Young-diagram inequalities for the SU(5) orthogonal-dimer chain

For each n ∈ ℤ, the sites aₙ, bₙ, cₙ and dₙ have five states (colours), P swaps two sites, and

H = Σₙ [2 [P(aₙ, bₙ) + P(aₙ, cₙ) + P(bₙ, dₙ) + P(cₙ, dₙ)] + P(bₙ, cₙ) + P(dₙ, aₙ₊₁)].

Bound the ground-state energy per cell, e, in exact rationals.

Bounds and percentage ranges are rounded outwards (lower ends down, upper ends up), but values after ≈ are rounded to the nearest. The gap and percentages come from the printed bounds.

Averaged over n, let x = ⟨P(aₙ, bₙ) + P(aₙ, cₙ) + P(bₙ, dₙ) + P(cₙ, dₙ)⟩/4, y = ⟨P(bₙ, cₙ)⟩ and z = ⟨P(dₙ, aₙ₊₁)⟩, so that e = 8x + y + z. A block here is two groups of sites, with one coupling inside each and one between them. The sum P(A) of all swaps in a group equals Σ(column − row) over the boxes of its Young diagram, which has at most five rows and is written by row lengths. The swaps across are P(A; B) = P(A ∪ B) − P(A) − P(B), and α⊗β → γ gives the diagrams of A, B and A ∪ B. A block's lowest level, averaged over its images under the lattice's symmetries, is a linear inequality on the means, and a linear program combines these.

Single bonds give x ≥ −1, y ≥ −1 and z ≥ −1, so e ≥ −8 − 1 − 1 = −10. Such blocks of three, four, five or six gain nothing in x, y and z alone.

Bring in the uncoupled p = ⟨P(bₙ, aₙ₊₁) + P(cₙ, aₙ₊₁) + P(dₙ, bₙ₊₁) + P(dₙ, cₙ₊₁)⟩/4, which must cancel in the end:
- 3P(b₁, c₁, a₂; d₁) − P(b₁, c₁, a₂) is least for [111]⊗[1] → [1111], at 3(−6 + 3) − (−3) = −6, tied with [21]⊗[1] → [211] and [3]⊗[1] → [31], so 6x − y + 3z − 2p ≥ −6.
- P(b₁, c₁, b₂, c₂; d₁, a₂) − P(d₁, a₂) is least for [1111]⊗[2] → [21111], at (−9 + 6 − 1) − 1 = −5, tied with [211]⊗[11] → [21111], [211]⊗[2] → [2211] and [22]⊗[2] → [222], so 4x − z + 4p ≥ −5.
Then e = (24/5)x + (2/5)(6x − y + 3z − 2p) + (1/5)(4x − z + 4p) + (7/5)y ≥ −24/5 − 12/5 − 1 − 7/5 = −48/5 = −9.6. An optimal point is x = −1, y = −1, z = −3/5, p = −2/5.

Bring in the uncoupled q = ⟨P(aₙ, dₙ)⟩ and r = ⟨P(aₙ, aₙ₊₁) + P(dₙ, dₙ₊₁)⟩/2, which must cancel in the end:
- 4P(a₁, b₁, c₁, a₂; d₁) − P(a₁, b₁, c₁, a₂) is least for [1111]⊗[1] → [11111], at 4(−10 + 6) − (−6) = −10, tied with [211]⊗[1] → [2111], [31]⊗[1] → [311] and [4]⊗[1] → [41], so 6x − y + 4z − 2p + 4q − r ≥ −10.
- P(a₁, b₁, c₁, b₂; d₁, a₂) − P(d₁, a₂) is least for [1111]⊗[2] → [21111], at (−9 + 6 − 1) − 1 = −5, tied with [211]⊗[11] → [21111], [211]⊗[2] → [2211] and [22]⊗[2] → [222], so 3x − z + 3p + q + r ≥ −5.
- P(d₁, b₂, c₂, a₃; a₂, d₂) − P(a₂, d₂) is least for [1111]⊗[2] → [21111], at (−9 + 6 − 1) − 1 = −5, tied with [211]⊗[11] → [21111], [211]⊗[2] → [2211] and [22]⊗[2] → [222], so 4x + 2z − q + 2r ≥ −5.
- 2P(a₁, d₁; b₁) − P(a₁, d₁) is least for [11]⊗[1] → [111], at 2(−3 + 1) − (−1) = −3, tied with [2]⊗[1] → [21], so 4x − q ≥ −3.
Then e = (8/11)x + (3/11)(6x − y + 4z − 2p + 4q − r) + (2/11)(3x − z + 3p + q + r) + (1/22)(4x + 2z − q + 2r) + (27/22)(4x − q) + (14/11)y ≥ −8/11 − 30/11 − 10/11 − 5/22 − 81/22 − 14/11 = −105/11 ≈ −9.5455. An optimal point is x = −1, y = −1, z = −6/11, p = −4/11, q = −1, r = −5/11.

All two-group blocks of up to six among seven consecutive sites (ordered a₁, b₁, c₁, d₁, a₂, …), with 11 unknowns, give e ≥ −19/2 = −9.5 from 6 inequalities, a separate certificate that is not printed. The uncoupled p, q and r were picked with hindsight, by trying subsets of the means in this program's certificate.

From above, take products of antisymmetrized blocks. A swap is −1 inside one, and between blocks its mean is the chance of equal colours. Periods of 1, 2 and 3 cells were searched.
- Single sites, repeated every cell: give colour 1 to a₁, colour 2 to b₁, colour 3 to c₁ and colour 4 to d₁. Then x = 0, y = 0 and z = 0, so e ≤ 0.
- Pairs, repeated every cell: antisymmetrize a₁b₁ in colours {1, 2} and c₁d₁ in colours {3, 4}. Then x = (−2×1 + 2×0)/4 = −1/2, y = 0 and z = 0, so e ≤ −4.
- Up to five sites, repeated every two cells: antisymmetrize a₁b₁c₁d₁ in colours {1, 2, 3, 4} and a₂b₂c₂d₂ in colours {1, 2, 3, 5}. Then x = −1, y = −1 and z = 3/16, so e ≤ −141/16 = −8.8125.

Numerically, weighted clusters of 7 sites certify e ≥ −9.194 (0.2 s for the best cluster tried), and a matrix-product state of bond dimension 32 certifies e ≤ −8.974 (16 s). The gap between the rational bounds −19/2 (from all two-group blocks) and −141/16 is 0.688, about 6.3% of the best upper bound's depth below the infinite-temperature energy of 2. By the numerical bounds, the rational lower bound's own error is 44 to 77% of that gap.

The matrix-product state has x = −0.9838, y = −0.9999, z = −0.1042, p = 0.1258, q = −0.9550 and r = 0.1709 (uncertified). Its excess over −105/11, which includes its own error, is the sum of each inequality's slack times its multiplier:

inequality | slack | multiplier | product
x ≥ −1 | 0.0162 | 8/11 | 0.0118
6x − y + 4z − 2p + 4q − r ≥ −10 | 0.4378 | 3/11 | 0.1194
3x − z + 3p + q + r ≥ −5 | 1.7461 | 2/11 | 0.3175
4x + 2z − q + 2r ≥ −5 | 2.1532 | 1/22 | 0.0979
4x − q ≥ −3 | 0.0198 | 27/22 | 0.0243
y ≥ −1 | 0.0001 | 14/11 | 0.0001

These products, from the rounded means, add up to 0.5710.